Two qubits with XY exchange, and one mode with anisotropic coupling

With Pauli matrices X, Y, Z and an untruncated oscillator a, in units of a's quantum,
H = 0.25Z₁ + 0.5Z₂ + 0.5(X₁X₂ + Y₁Y₂) + a†a + [(0.8(X₁ + X₂) − 0.4i(Y₁ + Y₂))a† + h.c.].
Bound the ground energy E from below, by sums of squares and by constraints on the ground state's moments.

Bounds are rounded outwards (lower ones down, upper ones up). Gaps and percentages come from the printed numbers, unless stated otherwise.

H is real and commutes with Z₁Z₂(−1)^(a†a). A Ritz state with up to 16 quanta gives E ≤ −2.19718887, which is S ≈ 1.17 below the uncoupled level at −1.031. Dropping the square A†A with A = 0.8(X₁ + X₂) − 0.4i(Y₁ + Y₂) + a leaves −1.6 − 0.39Z₁ − 0.14Z₂ − 0.78X₁X₂ + 0.18Y₁Y₂, so E ≥ −2.6966, a gap of 0.43 S.

Any other squares A†A may be dropped too, if what remains acts on the qubits alone. Letting A combine a, a† and qubit operators of the same symmetry gives −2.3031, closing 79% of that gap. Further terms in A, the best pair first, with the runners-up in brackets:
Z₂a and Z₂a†: −2.2558, 88% closed (in their place, the pair with Z₁a would reach about −2.2697 and that with X₁X₂a −2.2926).
Z₁a and Z₁a†: −2.2346, 93% closed (in their place, the pair with Z₁Z₂a would reach about −2.2346 and that with iY₁X₂a −2.2417).
X₁X₂a and X₁X₂a†: −2.2032, 99% closed (in their place, the pair with iX₁Y₂a would reach about −2.2217 and that with iY₁X₂a −2.2275).

Pruned and rounded, such a certificate is H = R + Σ Qᵢⱼvᵢ†vⱼ, with Q positive semidefinite and given by its lower triangle:
v = (X₁, iY₁, X₂, iY₂, X₁Z₂, iY₁Z₂, Z₁X₂, a, a†),
Q = [0.664; −0.06, 0.267; 0.628, −0.171, 0.65; −0.138, 0.17, −0.22, 0.215; −0.034, −0.085, 0.023, −0.122, 0.097; 0.12, 0.058, 0.081, 0.028, −0.039, 0.043; −0.055, −0.194, 0.032, −0.097, 0.06, −0.062, 0.16; 0.68, −0.281, 0.749, −0.317, 0.075, 0.06, 0.106, 0.903; 0.12, 0.119, 0.051, 0.083, −0.075, 0.06, −0.106, 0, 0.097].
Expanding reproduces H's terms with oscillators, here up to adjoints:
X₁a: 0.68 + 0.12 = 0.8
iY₁a: 0.281 + 0.119 = 0.4
X₂a: 0.749 + 0.051 = 0.8
iY₂a: 0.317 + 0.083 = 0.4
a†a: 0.903 + 0.097 = 1
X₁Z₂a: 0.075 − 0.075 = 0
iY₁Z₂a: −0.06 + 0.06 = 0
Z₁X₂a: 0.106 − 0.106 = 0
What remains is R = −2.193 − 0.012(Z₁ − Z₂) − 0.124(X₁X₂ + Z₁Z₂) − 0.122Y₁Y₂, whose lowest eigenvalue gives E ≥ −2.319. This short version closes 76% of the first gap.

Allowing every A that is linear in the oscillator is the same as minimizing ⟨H⟩ over moments of degree 2 with all ⟨A†A⟩ ≥ 0, and gives −2.2024. An eigenstate also has ⟨[H, O]⟩ = 0, which that optimum violates. Of the most violated cases, these four gain most, with shares from unrounded bounds:
[H, X₂a] = −0.8 − 0.4Z₂ − 0.8X₁X₂ + 0.4iY₁X₂ − X₂a + iY₂a − iY₁Z₂a + 0.8(Z₂a² − Z₂a†a) has the mean 0.0041. Imposed alone, it closes under 1% of what is left.
[H, X₁Z₂a] = −0.8Z₂ + 0.4(X₁X₂ − Z₁Z₂) − 0.8iX₁Y₂ − iY₂a − X₁Z₂a + 0.5iY₁Z₂a − 0.8(X₁X₂a² − X₁X₂a†a − Z₁Z₂a² + Z₁Z₂a†a) − 1.6i(X₁Y₂a² + X₁Y₂a†a) has the mean −0.0073. Imposed alone, it closes under 1% of what is left.
[H, X₁a] = −0.8 − 0.4Z₁ − 0.8X₁X₂ + 0.4iX₁Y₂ − X₁a + 0.5iY₁a − iZ₁Y₂a + 0.8(Z₁a² − Z₁a†a) has the mean −0.0028. Imposed alone, it closes under 1% of what is left.
[H, iY₁Z₂a] = −0.4Z₂ + 0.4iY₁X₂ + 0.8(Y₁Y₂ − Z₁Z₂) − X₂a + 0.5X₁Z₂a − iY₁Z₂a − 0.8i(Y₁X₂a² − Y₁X₂a†a) + 1.6(Y₁Y₂a² + Y₁Y₂a†a − Z₁Z₂a² − Z₁Z₂a†a) has the mean 0.0080. Imposed alone, it closes under 1% of what is left.
A ground state has ⟨O†[H, O]⟩ ≥ 0 as well, since O cannot lower its energy. One case limits the fourth moment:
O = a²: ⟨1.6(X₁a†²a + X₂a†²a) − 0.8i(Y₁a†²a + Y₂a†²a) + 2a†²a²⟩ ≤ 0.

In the table O runs over the products whose commutator fits the degree, and ⟨Oᵢ†[H, Oⱼ]⟩ is a positive matrix.
constraints | moments | lower bound | gap/S | time
degree 2: squares | 27 | −2.2024 | 0.0045 | 10 ms
and [H, O] | 27 | −2.2000 | 0.0024 | 20 ms
and O†[H, O] | 27 | −2.2000 | 0.0024 | 30 ms
degree 4: squares alone | 65 | −2.2024 | 0.0045 | 40 ms
and O†[H, O] for O = a² | 65 | −2.2022 | 0.0043 | 40 ms
and [H, O] | 65 | −2.19809 | 7.7e-4 | 40 ms
and O†[H, O] | 65 | −2.19718889* | 1.7e-8 | 0.2 s
*Proved, but the solver was too inaccurate to tell whether these constraints give more.
Squares of degree 4 alone gain nothing, as their quartic terms cannot cancel. The solver's residuals are bounded with the ground state's ‖aᵏψ‖ ≤ 2.4ᵏ, which follows from taking those powers for O. Maximizing ⟨H⟩ under the last row's constraints gives E ≤ −2.1925 with no trial state.

With ⟨H⟩ held below the Ritz bound, the sixth row encloses these moments of the equal mixture of ground states:
moment | first row's optimum (uncertified) | proved
⟨Z₁⟩ | −0.053 | [−0.054, −0.049]
⟨Z₂⟩ | −0.181 | [−0.196, −0.186]
⟨X₁X₂⟩ | 0.962 | [0.951, 0.957]
⟨Y₁Y₂⟩ | −0.097 | [−0.087, −0.078]
⟨X₁a⟩ | −1.521 | [−1.52, −1.50]
⟨iY₁a⟩ | −0.080 | [−0.088, −0.081]
⟨X₂a⟩ | −1.495 | [−1.50, −1.47]
⟨iY₂a⟩ | −0.068 | [−0.07, −0.05]
⟨a²⟩ | 2.353 | [2.32, 2.36]